A lower bound on the ⁶S° energy of Ba⁵¹⁺, starting from three moments of the distance between electrons

In Ba⁵¹⁺, N = 5 electrons move around a fixed nucleus of charge Z = 56. In atomic units their nonrelativistic Hamiltonian is H = Σ h_i + Σ 1/r_ij, with h = −½∇² − Z/r and the second sum over the 10 pairs. We bound E, the lowest energy with total spin S = 5/2, orbital angular momentum L = 0 and odd parity, in the continuum and not just in a basis set. H conserves those and the z components of S and L, so we fix them all. States and levels of H always mean those of this sector. Working is shown rounded, but the final bounds have been verified in interval arithmetic from the exact integrals. Bounds on E are rounded outwards, and the windows between them come from the printed numbers. Some other working uses unrounded values, so its last digits may not match, and a number printed as zero may only be small.

Shells and pairs
The levels of h are −Z²/2n², which is −1568 for the K shell (1s) and −392 for the L shell (2s and 2p). Call everything orthogonal to them external, or X. There h ≥ −Z²/18 = −174.2. All the spins are parallel, so the K shell holds at most one electron. The lowest occupation of the shells is KL⁴, with a one-electron energy of −Z² = −3136. Its only ⁶S° term comes from the configuration 1s 2s 2p³.

The mean of any function of r₁₂ in a pair state is a combination of the direct and exchange radial integrals F^k and G^k of its k-th Legendre component. For Z = 1 these are:
integral | r₁₂ | 1/r₁₂ | 1/r₁₂²
F⁰(1s,2s) | 1007/162 | 17/81 | 0.09007
G⁰(1s,2s) | −896/19683 | 16/729 | 512/10935
F⁰(1s,2p) | 2549/486 | 59/243 | 0.08833
G¹(1s,2p) | −896/2187 | 112/2187 | 256/3645
F⁰(2s,2p) | 2001/256 | 83/512 | 17/420
G¹(2s,2p) | −837/256 | 45/512 | 3/56
F⁰(2p,2p) | 1815/256 | 93/512 | 11/210
F²(2p,2p) | −165/256 | 45/512 | 2/21

They scale as 1/Z, Z and Z². Here are the pair states at Z = 56, with the mean number of pairs that the ⁶S° term has in each.
pair | number | integrals | ⟨r₁₂⟩ | ⟨1/r₁₂⟩ | ⟨1/r₁₂²⟩
1s2s ³S | 1 | F⁰ − G⁰ | 0.1118 | 10.52 | 135.6
1s2p ³P° | 3 | F⁰ − (1/3)G¹ | 0.09610 | 12.64 | 203.6
2s2p ³P° | 3 | F⁰ − (1/3)G¹ | 0.1590 | 7.438 | 70.93
2p² ³P | 3 | F⁰ − (1/5)F² | 0.1289 | 9.188 | 104.5

The upper bound
Summed over the pairs, the repulsion is 10.52 + 3·12.64 + 3·7.438 + 3·9.188 = 98.3, so the hydrogenic state has the energy −3037.7. With Z − q in place of Z in its orbitals, it has −(Z² − q²) + 1.756(Z − q). That is least at q = 0.878, and gives E ≤ −3038.4. Hydrogenic orbitals with the separate charges 55.9 for 1s, 55.1 for 2s and 54.3 for 2p, made orthogonal in order of n, give E ≤ −3038.9.

A first lower bound
Bazley's inequality says that 1/r₁₂ ≥ Π(Π r₁₂ Π)⁻¹Π for any projector Π on pair states. For each pair we may choose Π according to where the other electrons are, since that commutes with everything that acts on the pair. Take Π to project on the KL or LL pair states, whichever makes the number of K electrons 1, and Π = 0 if neither does. The resulting Hamiltonian conserves the occupation of the shells. With one K electron, each pair within the K and L shells keeps a repulsion of 1/⟨r₁₂⟩. All other pairs keep nothing.

In KL⁴ the repulsion kept is 8.943 + 3·10.41 + 3·6.288 + 3·7.758 = 82.3, which gives an energy of −3053.7. In KL³X, the K and L electrons must have spin 2. Of such terms, 1s 2s 2p² ⁵P keeps the least repulsion, 8.943 + 2·10.41 + 2·6.288 + 7.758 = 50.1. In the same way, each other occupation that occurs in the sector has a floor under its energy.
occupation | one-electron energy ≥ | lowest term | repulsion kept | floor
KL³X | −2918.2 | 1s 2s 2p² ⁵P | 50.1 | −2868.1
KL²X² | −2700.4 | 1s 2s 2p ⁴P° | 25.6 | −2674.8
L⁴X | −1742.2 | – | 0 | −1742.2
L³X² | −1524.4 | – | 0 | −1524.4
Of the remaining occupations that symmetry doesn't rule out, KLX³ has the lowest floor, −2473.7.
Every floor is higher, so E ≥ −3053.8.

Spending the spare energy
The other occupations have energy to spare, and we can trade it for more repulsion in the lowest one. Write V = 1/r₁₂, W = Π(Π r₁₂ Π)⁻¹Π and Q = 1 − Π. Bazley's inequality loses Δ = ΠVΠ − W. For any operator Y, expanding (1 − r₁₂Y)†V(1 − r₁₂Y) ≥ 0 gives V ≥ Y + Y† − Y†r₁₂Y. With Y = (1 − τ)W + τVΠ, that is V ≥ ΠVΠ − (1 − τ)²Δ + τ(QVΠ + ΠVQ). The last term takes the pair out of Π, and we remove it by completing a square with any κ > 0:
V ≥ ΠVΠ − (1 − τ)²Δ − τ²σ²/κ − κQ, where σ² = ΠV²Π − (ΠVΠ)².
The best τ is Δκ/(Δκ + σ²), which recovers τΔ. In return, a pair that is outside Π now attracts with strength κ. We use this only where the other electrons' shells are those of KL⁴ less a pair in Π, with its own κ and τ for KL and LL pairs, and keep Bazley's inequality elsewhere.

For example, 1s2p ³P° has Δ = 12.64 − 1/0.09610 = 2.23 and σ² = 203.6 − 12.64² = 43.8. For small κ a class of pairs recovers about κΔ²/σ². Q can be divided as well. Let a pair with both electrons external pay κ′ in place of κ. If σ′² is the share of σ² that comes from such states, then σ²/κ becomes (σ² − σ′²)/κ + σ′²/κ′. Finding σ′² takes further exact integrals, beyond the three moments. Summed over the pairs:
pairs | Δ | σ² | σ′² | Δ²/σ²
KL | 8.28 | 156 | 44.3 | 0.44
LL | 7.74 | 107 | 48.9 | 0.56

Each other occupation pays for every pair whose removal leaves the same shells as removing a pair from KL⁴. Its spare energy, the height of its floor above −3053.7, has to cover both that payment and the gain in the bound.
occupation | spare energy | payment
KL³X | 185.6 | κ_KL + 3κ_LL
KL²X² | 378.9 | κ′_LL
L⁴X | 1311 | 4κ_KL
L³X² | 1529 | κ′_KL

The occupation with the least to spare for each payment is KL³X. A unit of its spare energy buys at first 0.44 from KL pairs or 0.56/3 = 0.19 from LL pairs, if κ′ = κ. We optimize the prices in several forms, to two digits, and note which occupation has the least left over.
form | κ_KL | κ_LL | κ′_KL | κ′_LL | least left over | gain
all equal | 43 | 43 | 43 | 43 | KL³X | 11.6
only KL pairs | 170 | 0 | 170 | 0 | KL³X | 7.5
only LL pairs | 0 | 59 | 0 | 59 | KL³X | 6.3
κ′ = κ in each class | 77 | 32 | 77 | 32 | KL³X | 12.1
all free | 79 | 31 | 1500 | 360 | KL³X | 13.2

The proof
KL pairs: σ²/κ is 112/79 + 44.3/1500 = 1.45, so take τ = 0.85 ≈ 8.28/(8.28 + 1.45). The loss is 0.15²·8.28 + 0.85²·1.45 = 1.23.
LL pairs: σ²/κ is 58.3/31 + 48.9/360 = 2.02, so take τ = 0.79 ≈ 7.74/(7.74 + 2.02). The loss is 0.21²·7.74 + 0.79²·2.02 = 1.60.
So KL⁴ keeps a repulsion of 98.3 − 2.8 = 95.5, for an energy of −3040.5. After paying, the lowest other floors are −2868.1 − 79 − 3·31 = −3040.1 for KL³X, −2674.8 − 360 = −3034.8 for KL²X² and −1524.4 − 1500 = −3024.4 for L³X².

Result
−3040.6 ≤ E ≤ −3038.9. The window of 1.7 is 1.7% of the hydrogenic state's repulsion, where Bazley's inequality alone left 14.9.